7 repelling beads joined by 9 springs

Classical beads a to g move in three dimensions. Each of the springs ab, ad, bc, be, bf, cd, cf, de, fg has the energy r²/2, and each of the 21 pairs of beads adds 1/r, r being their distance. Springs can cross. Enclose the lowest energy E₀.

Bounds are rounded outwards (lower ones down, upper ones up), the best c down, and energies in other dimensions up. Gaps come from the printed bounds.

For any w > 0, 1/r ≥ m(w) − wr²/2 with m = (3/2)w^(1/3), and equality at w = 1/r³. Giving each pair a weight w leaves Σ m(w) plus a quadratic form in the positions, with the matrix Ω = L − L(w), where L is the springs' graph Laplacian and L(w) that of the weights. So Ω ⪰ 0 proves E₀ ≥ Σ m(w).

Equal weights. The degrees are 2, 4, 3, 3, 2, 3, 1, and det(λ − L) = λ(λ − 2)(λ⁵ − 16λ⁴ + 95λ³ − 256λ² + 301λ − 112). Its lowest nonzero root, 0.66655, must cover the eigenvalue 7w of L(w), so w = 0.09522 (rounded down) and E₀ ≥ 14.38.

Paths. There are 9, 9, 3 pairs at graph distances D = 1, 2, 3. Try w = c/D³. By Cauchy–Schwarz a pair's r² is at most D times the sum of r² along a shortest path, so it loads each spring there by c/D², shared equally among such paths. The loads, divided by c, are
bf: 1 + 3/4 + 2/9 = 1.9722
fg: 1 + 2/4 + 3/9 = 1.8333
ab be cd: 1 + (7/3)/4 + 1/9 = 1.6944
cf: 1 + 2/4 + 1/9 = 1.6111
ad bc de: 1 + (4/3)/4 = 1.3333
Loads up to 1 keep Ω ⪰ 0, so c ≈ 0.5070. The unrounded c gives m ≈ 1.1961, 0.5981, 0.3987 and E₀ ≥ 17.34. Testing Ω directly allows c = 0.5832, for 18.17.

Free weights. E is convex in the Gram matrix of the beads, so its minimum in 6 dimensions is easy to find, and its unrounded distances give the best w, here rounded down.
pairs | D | r | w | m
ab be | 1 | 1.259 | 0.501 | 1.19134
ad de | 1 | 1.126 | 0.699 | 1.33122
bc | 1 | 1.036 | 0.898 | 1.44716
bf | 1 | 1.306 | 0.448 | 1.14776
cd | 1 | 1.276 | 0.481 | 1.17528
cf | 1 | 1.178 | 0.611 | 1.27283
fg | 1 | 1.230 | 0.537 | 1.21922
ac ce | 2 | 1.736 | 0.191 | 0.86384
ae | 2 | 1.575 | 0.255 | 0.95120
af ef | 2 | 2.385 | 0.0737 | 0.62890
bd | 2 | 1.341 | 0.414 | 1.11796
bg | 2 | 2.494 | 0.0644 | 0.60125
cg | 2 | 2.336 | 0.0784 | 0.64199
df | 2 | 2.321 | 0.0799 | 0.64606
ag eg | 3 | 3.552 | 0.0223 | 0.42221
dg | 3 | 3.542 | 0.0224 | 0.42284
Ω has the diagonal 0.258, 1.174, 0.55, 0.605, 0.258, 1.177, 0.253, and exact elimination finds only the positive pivots 0.258, 0.208, 0.07, 0.02, 0.004, 0.005. So E₀ ≥ 19.5185. Weights of 14 digits (<0.01 s) give 19.525147, and with the best of 150 descents in 3D,
19.525147 ≤ E₀ ≤ 19.525148.

Relative to the upper bound, the gap is 26% with equal weights, 11% with paths, 6.9% with the best c and under 0.0001% with free weights. The relaxed optimum spans 3 dimensions (numerically), with Σx² = 10.6, 1.24, 0.980 along its principal axes. The best energies found in 1D (22.2588) and in 2D (19.9824) obey the same bound.